An infinite flat honeycomb sheet of BSb, with a cell of 7 bohr and model ions

The sheet has two axes of 7 bohr at 120°, and each cell holds B at (1/3, 2/3, 0) and Sb at (2/3, 1/3, 0), given as two fractions of those axes and a height z in bohr. The atoms are clamped model ions, with Z = 3, r_c = 0.9 for B, and Z = 5, r_c = 1.05 for Sb. They repel as point charges, and attract an electron by −Z[erf(2r/r_c + 2) + erf(2r/r_c − 2)]/2r. Electrons, N = 8 per cell, move in all of three-dimensional space with kinetic energy p²/2 and repulsion 1/r (atomic units). Bound the ground-state energy per cell, e, in the limit of large periodic supercells.

Bounds are rounded outwards (lower ones down, upper ones up). Gaps and percentages come from the printed numbers.

From below. Replace the repulsion by erf(r/s)/r with s = 1.7, which is smaller and has a positive Fourier transform. Its energy then lies above its tangent at any reference charge (Onsager). Neutralize each ion by Gaussian clouds ∝ exp(−r²/w²), with the charges B 3 (w = 2); Sb 5 (w = 2.1). The electrons become independent, and a cloud of charge q adds q erf(r/√(w² + s²))/r to its ion's potential, which makes it short-ranged:

r | 0.5 | 1 | 2 | 3 | 5
B | 0.65 | −0.64 | −0.42 | −0.11 | −0.0042
Sb | 1.4 | −0.24 | −0.72 | −0.19 | −0.0089

The constants per cell are −N/(s√π) = −2.655 for the electrons' self-energy, −5.660 for the clouds', and 1.047 from the leftover repulsions Σqq′ erfc(d/√(w² + w′² + s²))/d between sites at distance d. They come from these pairs, at unrounded d:

pair | d | number per cell | energy
B–Sb | 4.041 | 3 | 0.992
B–B | 7.000 | 3 | 0.010
Sb–Sb | 7.000 | 3 | 0.041
B–Sb | 8.083 | 3 | 0.004
others | – | – | 6×10⁻⁵

Neumann walls can only lower the levels, so cut space at a centred slab of thickness 11. Outside it the potential exceeds −0.0054, so nothing there lies below the Fermi level, −0.0884. Each screened ion's potential is negative from the walls on, so adding its mirror images lowers the potential inside and makes it periodic. Those bands are certified with 1213 cosine and plane waves, where a Schur complement for the others costs 0.0011, and on 121 k-points, where concavity in k costs 0.012. With both allowances they sum to at least −2.386, and the occupied ones, with all but the farthest waves' part of that complement, are:

band | parity | near k = 0 | sampled range | electrons | energy
1 | even in z | −0.566 | −0.566 to −0.447 | 2 | −1.011
2 | even in z | −0.141 | −0.414 to −0.141 | 2 | −0.665
3 | even in z | −0.141 | −0.278 to −0.141 | 2 | −0.425
4 | odd in z | −0.193 | −0.193 to −0.088 | 2 | −0.271
The energies total −2.372. Concavity, the farthest waves and rounding take off another 0.014.

From above. Take Bloch orbitals that vanish on the walls (1122 waves, periodic parts frozen around each of 36 k-points). Confining the electric field to the slab can only raise its energy (Thomson), which bounds the electrostatics by an Ewald sum over mirror images, whose cores only repel. The freezing damps exchange at separation r by no more than a factor 1 − (r/20)², and what lies beyond is negative and dropped.

trial state | kinetic | ions and Hartree ≤ | exchange ≤ | e ≤ | time
unpolarized | 2.976 | −8.533 | −2.071 | −7.62 | 10 s

The lower bound depends on the clouds as follows, each with its own s. The sums list the three constants in the order above, and gaps are relative to the trial state's exchange energy.

clouds | s | constants + bands | e ≥ | gap to −7.62, over 2.071 | time
points (w = 0) | 2.5 | −1.805 − 7.673 + 0.249 − 1.603 | −10.84 | 155% | 2 s
B 3 (w = 2); Sb 5 (w = 2.1) | 1.7 | −2.655 − 5.660 + 1.047 − 2.386 | −9.66 | 99% | 3 s
B 1.7 (w = 1.7) + 1.3 (w = 2.4); Sb 5 (w = 2.1) | 1.7 | −2.655 − 5.661 + 1.072 − 2.410 | −9.66 | 99% | 3 s

At fixed clouds, s trades two losses, measured here in the best trial state: the dropped repulsion erfc(r/s)/r, mirror images included, and the energy of the density's fluctuations about its mean.

s | dropped repulsion | fluctuations | constants + bands | e ≥
0.77 | 0.168 | 3.94 | −5.862 − 6.330 + 0.649 − 0.599 | −12.15
1.2 | 0.417 | 2.00 | −3.761 − 6.056 + 0.792 − 1.138 | −10.17
1.7 | 0.857 | 1.09 | −2.655 − 5.660 + 1.047 − 2.386 | −9.66
2.1 | 1.32 | 0.737 | −2.149 − 5.319 + 1.326 − 3.651 | −9.80
2.5 | 1.87 | 0.525 | −1.805 − 4.978 + 1.674 − 5.081 | −10.19

The walls can also be moved in. The spreads are the electrons' uncertified rms z.

slab | potential outside ≥ | e ≥ (Neumann) | spread | e ≤ (Dirichlet) | spread
7 | −0.15 | −9.83 | some at the floor | −7.38 | 1.28
9 | −0.032 | −9.69 | 1.49 | −7.58 | 1.41
11 | −0.0054 | −9.66 | 1.48 | −7.62 | 1.47

So −9.66 ≤ e ≤ −7.62, a gap of 0.255 per electron. Per cell it is 99% of the trial exchange energy and 27% of the upper bound's size. Narrowing the slab to 7 costs 0.17 below and 0.24 above, and there the proved floor outside, which is not sharp, limits the Fermi level. At s = 1.7 the two losses make up 42.0% and 53.4% of the gap, and the band sum's allowances 0.6%, which leaves 4.0% for the rest.